Casimir bounds for spins 1/2 on a tetrakis hexahedron

All 14 sites have spin s = 1/2. H = Σ J Sᵢ·Sⱼ over 36 bonds:
J = 4 on 2–4, 2–7, 4–6, 6–7, 9–10, 9–14, 10–12, 12–14
J = 1 on the path 1–2–…–6, the path 10–11–…–14, 1–4, 1–6, 1–7, 2–12, 2–13, 3–10, 3–12, 4–10, 5–9, 5–10, 6–8, 6–9, 7–8, 7–13, 7–14, 8–9, 8–14, 9–11, 11–14
Bound E₀, the lowest of its 16,384 energies, by splitting H into solvable pieces.

Bounds are rounded outwards (lower ones down, upper ones up). Gaps, the slack and its shares come from the printed numbers.

If H is a sum of pieces, E₀ is at least the sum of their lowest eigenvalues. S(A) sums the spins on the sites A, so S(A)² = Σ s(s+1) + 2Σ Sᵢ·Sⱼ. Two such spins of sizes a and b, coupled to c (written a ⊗ b → c), have S(A)·S(B) = [c(c+1) − a(a+1) − b(b+1)]/2. Images are under the 16 symmetries generated by (3 13)(4 7)(5 8)(10 14), (2 4 6 7)(3 5 8 13)(9 14 12 10) and (1 11)(2 9)(3 5)(4 10)(6 12)(7 14)(8 13).

Minimizing each bond, E₀ ≥ −28×(1/2)×(1/2 + 1) − 8×4×(1/2)×(1/2 + 1) = −45. That would need S₂·S(1,3,4,7,12,13) = −6×0.75 = −4.5, below its minimum −2.

A star is a site with some of its neighbours. A linear program shares the couplings among stars:
  0.5 S₂·S(1,3,4,7,12,13) ≥ −0.5×(1/2)×(3 + 1) = −1 [8 images]
  0.5 S₂·S(1,3,4,7,13) ≥ −0.5×(1/2)×(5/2 + 1) = −0.875 [8 images]
  S₂·S(4,7) ≥ −(1/2)×(1 + 1) = −1 [8 images]
Pairs in several pieces get their full J: 2×0.5 = 1 on 1–2, 2–3, 2–12; 2×1 + 4×0.5 = 4 on 2–4 (and pairs equivalent by symmetry). So E₀ ≥ −8×1 − 8×0.875 − 8×1 = −23. No weights do better: ⟨Sᵢ·Sⱼ⟩ = −0.25 on 1–2, 2–3, 2–12; −0.5 on 2–4 (and images) obeys all such inequalities at this energy. But it makes S(1,2,4)² = 2.25 + 2×(−2×0.25 − 0.5) = 0.25, below its minimum 0.75.

Adding triangles:
  0.5 S₂·S(4,7,12) ≥ −0.5×(1/2)×(3/2 + 1) = −0.625 [8 images]
  0.25 S(1,2,4)² ≥ 0.25×(1/2)×(3/2) = 0.1875 [8 images]
  0.75 S₂·S(4,7) ≥ −0.75×(1/2)×(1 + 1) = −0.75 [8 images]
  0.5 S(2,3,4)² ≥ 0.5×(1/2)×(3/2) = 0.375 [8 images]
Pairs in several pieces get their full J: 2×0.5 = 1 on 1–2, 2–12; 1 + 2×0.75 + 3×0.5 = 4 on 2–4 (and pairs equivalent by symmetry). Subtract the squares' s(s+1) terms, 18×0.75 = 13.5. So E₀ ≥ −8×0.625 + 8×0.1875 − 8×0.75 + 8×0.375 − 13.5 = −20. Bicliques such as S(2,6)·S(1,4,7) gain nothing.

S(A)², S(B)² and S(A)·S(B) commute, so mixed pieces are solvable too, bonded or not:
  −(7/100) S₂·S(5,6,10,12,14) + (1/100) S(5,6,10,12,14)² is least at 1/2 ⊗ 3/2 → 2: −(7/100)×(3/4) + (1/100)×(15/4) = −3/200 [16 images]
  (1/2) S(1,2,4,6,7)² ≥ (1/2)×(1/2)×(3/2) = 3/8; likewise S(9,10,11,12,14)²
  (8/25) S₂·S(3,4,7,12) + (1/25) S(3,4,7,12)² is least at 1/2 ⊗ 2 → 3/2: (8/25)×(−3/2) + (1/25)×6 = −6/25 [16 images]
  −(1/50) S(2,3)·S(9,10,14) + (1/200) S(2,3)² + (3/200) S(9,10,14)² is least at 1 ⊗ 1/2 → 3/2: −(1/50)×(1/2) + (1/200)×2 + (3/200)×(3/4) = 9/800 [16 images]
  (29/100) S(2,4)·S(3,6,7) + (73/200) S(2,4)² is least at 0 ⊗ 3/2 → 3/2: (29/100)×0 + (73/200)×0 = 0 [8 images]
  (1/10) S(2,3,4)² ≥ (1/10)×(1/2)×(3/2) = 3/40 [8 images]
  (1/100) S₂·S₄ ≥ −(1/100)×(1/2)×(1/2 + 1) = −3/400; likewise S₂·S₇, S₄·S₆, S₆·S₇, S₉·S₁₀, S₉·S₁₄, S₁₀·S₁₂ and S₁₂·S₁₄
  −(1/100) S₂·S₅ ≥ −(1/100)×(1/2)×(1/2) = −1/400 [16 images]
  −(12/5) S₂·S₆ ≥ −(12/5)×(1/2)×(1/2) = −3/5; likewise S₄·S₇, S₉·S₁₂ and S₁₀·S₁₄
  −(1/25) S₂·S₁₀ ≥ −(1/25)×(1/2)×(1/2) = −1/100; likewise S₂·S₁₄, S₄·S₉, S₄·S₁₂, S₆·S₁₀, S₆·S₁₄, S₇·S₉ and S₇·S₁₂
Pairs in several pieces get their full J: 8/25 + 29/100 + 1/5 + 2×2/25 + 2×1/50 + 1/100 − 1/50 = 1 on 2–3; 1 + 73/100 + 4×8/25 + 2×29/100 + 1/5 + 4×3/100 + 4×1/50 + 1/100 = 4 on 2–4; 2/25 + 2×1/50 − 1/100 − 2×1/50 − 7/100 = 0 on 2–5; 1 + 4×29/100 + 4×2/25 + 4×3/100 + 4×1/50 − 4×7/100 − 12/5 = 0 on 2–6; 4×1/50 − 4×1/50 = 0 on 2–9; 4×2/25 + 4×1/50 − 4×1/50 − 1/25 − 4×7/100 = 0 on 2–10; 4×8/25 − 4×7/100 = 1 on 2–12 (and pairs equivalent by symmetry). Subtract the squares' s(s+1) terms, (437/25)×(3/4) = 1311/100. So E₀ ≥ −16×3/200 + 2×3/8 − 16×6/25 + 16×9/800 + 8×3/40 − 8×3/400 − 16×1/400 − 4×3/5 − 8×1/100 − 1311/100 = −456/25.

Any state's mean energy bounds E₀ from above. A collinear state with 4, 7, 9, 12 down frustrates 1–2, 1–6, 2–3, 2–13, 3–10, 5–6, 5–10, 6–8, 8–14, 10–11, 11–14, 13–14 and gives −8×1 − 16×0.25 + 12×0.25 = −9. In a coupled state Sᵢ acts as gᵢS(A) (projection theorem), with g = 1 at first. Joining A to B adds the energy K times the product S(A)·S(B), where K = Σ J gᵢgⱼ over the bonds between them:
  Align S(2,6) to 1: g = 1/2.
  Align S(4,7) to 1: g = 1/2.
  Align S(9,12) to 1: g = 1/2.
  Align S(10,14) to 1: g = 1/2.
  S₁ with S₈, 1/2 ⊗ 1/2 → 0: product (0 − 0.75 − 0.75)/2 = −0.75, K = 0, energy 0.
  S₃ with S₅, 1/2 ⊗ 1/2 → 0: product (0 − 0.75 − 0.75)/2 = −0.75, K = 0, energy 0.
  S(9,12) with S(10,14), 1 ⊗ 1 → 0: product (0 − 2 − 2)/2 = −2, K = 4×4×(1/2)×(1/2) = 4, energy −8.
  S₁₁ with S₁₃, 1/2 ⊗ 1/2 → 0: product (0 − 0.75 − 0.75)/2 = −0.75, K = 0, energy 0.
  S(2,6) with S(4,7), 1 ⊗ 1 → 0: product (0 − 2 − 2)/2 = −2, K = 4×4×(1/2)×(1/2) = 4, energy −8.
So E₀ ≤ −2×8 = −16, with S = 0.

method | certified E₀ | relative gap to −16.4648
36 bonds | ≥ −45.000 | 173%
+ 522 stars | ≥ −23.000 | 40%
+ 24 triangles | ≥ −20.000 | 21%
+ 54 bicliques | ≥ −20.000 | 21%
102 pieces as above | ≥ −18.240 | 11%
best mixed pieces found on pairs, ≤ 6 connected sites, stars or bicliques (0.1 s) | ≥ −18.047 | 9.6%
SDP, ⟨O†O⟩ ≥ 0 for O linear in the spins (13 moments, <0.1 s) | ≥ −28.501 | 73%
SDP, O quadratic (250 moments, 0.4 s) | ≥ −16.656 | 1.2%
collinear | ≤ −9.000 | 45%
coupled | ≤ −16.000 | 2.8%
diagonalization (blocks ≤ 1001, 1 s) | −16.4649 to −16.4648 | 0

Uncertified ⟨Sᵢ·Sⱼ⟩, averaged over images, in the ground state (coupled state in brackets): −0.003 (0.000) on 1–2, −0.035 (0.000) on 2–3, −0.484 (−0.500) on 2–4, −0.098 (0.000) on 2–12. The last split's slack, −16.4648 + 18.24 = 1.7752, divides among its pieces by how far their means in that state (from unrounded correlations) exceed their minima:
piece | mean | minimum | share with images
0.32 S₂·S(3,4,7,12) + 0.04 S(3,4,7,12)² | −0.2026 | −0.24 | 34%
0.1 S(2,3,4)² | 0.114 | 0.075 | 18%
0.29 S(2,4)·S(3,6,7) + 0.365 S(2,4)² | 0.0325 | 0 | 15%
−0.07 S₂·S(5,6,10,12,14) + 0.01 S(5,6,10,12,14)² | 0.0004 | −0.015 | 14%
−0.02 S(2,3)·S(9,10,14) + 0.005 S(2,3)² + 0.015 S(9,10,14)² | 0.0169 | 9/800 | 5%
−2.4 S₂·S₆ | −0.578 | −0.6 | 5%
0.5 S(1,2,4,6,7)² | 0.409 | 0.375 | 4%
−0.04 S₂·S₁₀ | −0.0034 | −0.01 | 3%
−0.01 S₂·S₅ | −0.0003 | −0.0025 | 2%
0.01 S₂·S₄ | −0.0048 | −0.0075 | 1%
Rounding makes the shares total 101%.

Diagonalization finds S = 0 for the ground state. It puts other total spins, led by 1, above −16.4598, so at least 0.005 higher.